The vertical singlet–triplet gap of 1,2,4,5-tetrazine, by partitioning

1,2,4,5-Tetrazine, C₂H₂N₄, is the planar ring N–N–CH–N–N–CH, numbered 1 to 6 in that order. The ring atoms lie on a circle in the yz plane, with z pointing from its centre to the middle of N1–N2 and numbers increasing from +z towards +y, and outside bonds are radial. Its bonds, and their symmetric copies, are N1–N2 = 1.31, N2–C3 = 1.33 and C–H = 1.09 Å. Ĥ is the Coulomb Hamiltonian of 6 π electrons (36 more are frozen) in 6 orbitals: π₁² π₂² π₃² of Hartree–Fock (RHF) in cc-pVDZ, and the 3 virtual π combinations closest to the STO-3G space. Its rounded integrals define a finite-basis problem, not the continuum one. Energies are in mEh, with totals counted from E(RHF) = −294.611 Eh. The Fock levels are π₁ −645, π₂ −489, π₃ −436 (31% each on C3 and C6), π₄ 112, π₅ 164 (35% each on C3 and C6) and π₆ 373 (19% each on C3 and C6). Percentages are uncertified weights of orbitals on atoms and, below, of vectors in excitations i → a of the RHF determinant (only the largest are listed). The active orbitals are then relaxed to minimize the mean energy of the two states below (CASSCF), and keep their names.

Bound G = E(triplet) − E(singlet) between the lowest states of each spin in these orbitals (labels in D₂h), from growing sets of perturbatively selected configurations. Bounds are rounded outwards. Widths are taken from the printed bounds; other table entries, intermediate steps and diagnostics use unrounded values.

As an exception, the bounds on G come from the printed bounds on the two energies. The Ritz bound U is rounded up.

Each set starts from the heaviest configuration in its spin's lowest state, as found by an untimed diagonalization. The kept configurations give a Ritz bound U, with residual r. Replacing Ĥ's block among the others by anything smaller gives a lower bound, as a small Schur complement. Two choices are a flat floor q, and a scaled diagonal U + κ(D − U), with D each configuration's mean energy. The best q and κ are found from that whole block, and proved by Cholesky factorizations. For small r, the scaled bound is usually about U − e₂/κ, where e₂ = Σr²/(D − U) is the second-order correction.

The singlet (52 ¹Ag states) starts from RHF's occupations. Its largest second-order terms are 20.6 (π₂ π₃ → π₄ π₅), 16.5 (π₂² → π₄²) and 10.2 (π₃² → π₅²). With a residual norm of 262.95 and q = 244, the flat bound is 123.61 − √(120.39² + 262.95²) ≈ −165.6.
kept | ms | U | ‖r‖ | q | flat bound | e₂ | κ | scaled bound | state that limits κ
1 | 5 | 3.3 | 263 | 244 | −165.6 | 88.6 | 0.32 | −160.8 | 16% π₁ → π₅
3 | 4 | −16.2 | 244 | 276 | −163.1 | 68.7 | 0.37 | −152.8 | 28% π₃² → π₅²
5 | 4 | −42.1 | 226 | 362 | −152.3 | 45.5 | 0.44 | −134.7 | 9.5% π₁ π₂ → π₄ π₆
9 | 4 | −72.1 | 161 | 409 | −129.3 | 21.2 | 0.51 | −115.4 | 13% π₂² π₃² → π₄² π₅²
15 | 4 | −84.7 | 103 | 450 | −107.7 | 6.93 | 0.58 | −97.9 | 22% π₂² π₃² → π₄² π₅²
24 | 4 | −90.6 | 60.0 | 476 | −98.9 | 2.15 | 0.70 | −94.2 | 21% π₃ → π₆
With 15 kept, the scaled bound is 4.5 under the uncertified −93.397, and the flat one 14. Plain U − e₂ is no bound: with 1 kept it gives −85.3, above that −93.397.

The triplet (51 ³B₂u states) starts from π₂ → π₄. Left outside is a state that is 82% π₃ → π₅, too low for a useful κ. With a residual norm of 268.80 and q = 94, the flat bound is 142.13 − √(48.13² + 268.80²) ≈ −131.0.
kept | ms | U | ‖r‖ | q | flat bound | e₂ | κ | scaled bound | state that limits κ
1 | 3 | 190.3 | 269 | 94 | −131.0 | – | – | – | 82% π₃ → π₅
2 | 4 | 173.0 | 288 | 340 | −44.1 | 128 | 0.26 | −40.8 | 21% π₁ → π₆
6 | 5 | 127.9 | 230 | 445 | 6.2 | 59.7 | 0.39 | 12.8 | 11% π₁ π₂ π₃ → π₄ π₅ π₆
17 | 3 | 85.9 | 164 | 540 | 24.4 | 25.2 | 0.57 | 37.8 | 13% π₁² → π₅ π₆
20 | 4 | 79.7 | 154 | 563 | 27.9 | 20.3 | 0.59 | 42.6 | 14% π₁ π₃ → π₅²
23 | 4 | 69.4 | 122 | 569 | 33.8 | 11.7 | 0.62 | 46.5 | 17% π₁ π₃ → π₅²
With 20 kept, the scaled bound is 13 under the uncertified 55.850, and the flat one 28. Plain U − e₂ is no bound: with 6 kept it gives 68.2, above that 55.850. Ignoring the signs outside the kept 20, as Gershgorin's discs do, would cut κ from 0.59 to 0.35.

Factorizations show that no other symmetry of either spin in this space falls below its bound. Row by row, with the better lower bound, G lies in [−134.3, 351.1], [−24.6, 325.8], [54.9, 262.6], [109.9, 201.3], [127.3, 177.6] and [137.1, 163.6]. The last is [3.73, 4.46] eV, with a width of 18% of the uncertified |G| = 149.2 mEh. In this space the singlet is lower, as row 3 is the first to show.